Ground-state bootstrap of a loop of four Josephson junctions

Superconducting islands 1, 2 and 3 and the ground, 0, are joined by the junctions 1–0, 1–2, 2–3 (area 2, flux phase π) and 3–0. A junction of the default area, 1, has capacitance C and Josephson energy 4, in units of e²/2C. A further capacitance 0.5C joins 3–0. H = 4nᵀc⁻¹n + V, where c is the capacitance matrix in units of C, nⱼ = −i ∂/∂φⱼ counts Cooper pairs, with no cut-off, and
  V = −4 cos φ₁ − 4 cos φ₃ − 4 cos(φ₁ − φ₂) + 8 cos(φ₂ − φ₃).
Bound the ground energy E₀ on both sides.

Bounds, including derived ones, are rounded outwards (lower ones down, upper ones up). Gaps and growth factors come from the printed numbers.

Here c = [2, −1, 0; −1, 3, −2; 0, −2, 3.5], so the charging energy is (52n₁² + 56n₁n₂ + 32n₁n₃ + 56n₂² + 64n₂n₃ + 40n₃²)/19. The ground state is invariant under (φ₁, φ₂, φ₃) → (−φ₁, −φ₂, −φ₃). For an angle θ, write i[H, θ] = 2κm with [θ, m] = i, and V′ = i[m, V]. The stationarity of m sin tθ is the recursion 2κt⟨m cos tθ m⟩ = ⟨V′ sin tθ⟩ − ½κt³⟨cos tθ⟩. For instance, at t = 1:
  θ = φ₁: κ = 52/19, m = (13n₁ + 7n₂ + 4n₃)/13, V′ = (52 sin φ₁ + 16 sin φ₃ + 24 sin(φ₁ − φ₂) − 24 sin(φ₂ − φ₃))/13
    ⟨m cos θ m⟩ = (247 − 169⟨cos φ₁⟩ + 114⟨cos φ₂⟩ − 247⟨cos 2φ₁⟩ − 76⟨cos(φ₁ + φ₃)⟩ + 76⟨cos(φ₁ − φ₃)⟩ − 114⟨cos(2φ₁ − φ₂)⟩ + 114⟨cos(φ₁ + φ₂ − φ₃)⟩ − 114⟨cos(φ₁ − φ₂ + φ₃)⟩)/676
  θ = φ₁ − φ₂: κ = 52/19, m = (6n₁ − 7n₂ − 4n₃)/13, V′ = (24 sin φ₁ − 16 sin φ₃ + 52 sin(φ₁ − φ₂) + 24 sin(φ₂ − φ₃))/13
    ⟨m cos θ m⟩ = (247 + 114⟨cos φ₂⟩ − 114⟨cos(φ₁ − φ₃)⟩ − 169⟨cos(φ₁ − φ₂)⟩ − 114⟨cos(2φ₁ − φ₂)⟩ + 76⟨cos(φ₁ − φ₂ + φ₃)⟩ − 76⟨cos(φ₁ − φ₂ − φ₃)⟩ − 247⟨cos(2φ₁ − 2φ₂)⟩ + 114⟨cos(φ₁ − 2φ₂ + φ₃)⟩)/676

For a real periodic F, H is the local energy ε = (H exp F)/exp F plus a positive form in the operators ∂ⱼ − ∂ⱼF. Take
  F = 0.55 cos φ₁ + 0.64 cos φ₃ + 0.55 cos(φ₁ − φ₂) − 1.36 cos(φ₂ − φ₃)
  ∂₁F = −0.55 sin φ₁ − 0.55 sin(φ₁ − φ₂)
  ∂₂F = 0.55 sin(φ₁ − φ₂) + 1.36 sin(φ₂ − φ₃)
  ∂₃F = −0.64 sin φ₃ − 1.36 sin(φ₂ − φ₃)
  ε = (−267578 − 237000 cos φ₁ − 1484 cos φ₂ − 252000 cos φ₃ + 39325 cos 2φ₁ + 28160 cos(φ₁ + φ₃) + 16720 cos(φ₁ − φ₃) − 237000 cos(φ₁ − φ₂) + 542400 cos(φ₂ − φ₃) + 40960 cos 2φ₃ + 36300 cos(2φ₁ − φ₂) − 44880 cos(φ₁ + φ₂ − φ₃) + 16720 cos(φ₁ − φ₂ + φ₃) + 28160 cos(φ₁ − φ₂ − φ₃) − 34816 cos(φ₂ − 2φ₃) + 39325 cos(2φ₁ − 2φ₂) − 44880 cos(φ₁ − 2φ₂ + φ₃) + 147968 cos(2φ₂ − 2φ₃))/95000
A sum of squares proves ε ≥ −10.1, so E₀ ≥ −10.1.

At level L, an operator O combines products of up to L of V's exponentials, and of up to L − 1 with one nⱼ. Every state has ⟨O†O⟩ ≥ 0, and the ground state is stationary and has ⟨O†[H, O]⟩ ≥ 0 too. The least and greatest ⟨H⟩ that they allow bound E₀, by exactly checked semidefinite duals. The gap is from the lower bound to the best trial energy, relative to the zero-point energy, E₀ − min V ≈ 5.82.

L | operators | lower, from ⟨O†O⟩ alone | lower | upper | gap | seconds
1 | 12 | −9.95 | −9.58 | none | 0.12 | 0.07
2 | 62 | −8.949 | −8.892 | −7.28 | 0.0031 | 6

Trial states give E₀ ≤ −6.16 (a product state) and E₀ ≤ −8.874 (all |nⱼ| ≤ 9). With constraints left out at level 2:

restriction | lower | distance from the best trial energy grows by
only multiples of one term's angle | −8.920 | ×2.6
no product of two exponentials | −9.03 | ×8.7
no new operator uses φ₁ | −8.963 | ×4.9
no new operator uses φ₂ − φ₃ | −9.01 | ×7.6
no new operator uses φ₃ | −8.971 | ×5.4

The constraints bound other means too. The last two columns are uncertified.

mean of | certified at level 2, with ⟨H⟩ ≤ the trial energy | an optimum of ⟨O†O⟩ ≥ 0 at level 1 | product state
cos φ₁ | [0.29, 0.42] | 0.45 | 0.46
cos(φ₁ − φ₂) | [0.29, 0.42] | 0.45 | 0.15
cos(φ₂ − φ₃) | [−0.806, −0.793] | −0.79 | −0.58
cos φ₃ | [0.41, 0.53] | 0.51 | 0.66
n₁² | [0.242, 0.324] | 0.27 | 0.30
n₁n₂ | [−0.175, −0.108] | −0.14 | 0 within 10⁻⁴
n₃² | [0.832, 0.918] | 0.71 | 0.66

O = 0.8 sin φ₁ − sin φ₃ − 0.8 sin(φ₁ − φ₂) + 0.7 sin(φ₂ − φ₃) has zero mean, ⟨O[H, O]⟩ ≤ 2.816 and ⟨O²⟩ ≥ 2.602, so E₁ − E₀ ≤ 1.083 (diagonalization gives 0.859). With a flux phase of 0 on junction 2–3 instead, level 2 and a trial state put E₀ in [−12.381, −12.369], lower by at least 3.47. The harmonic approximation min V + ½Σω, with min V ≈ −14.697 and ω ≈ 3.82, 4.43, 5.26, gives −7.942, which is provably too high.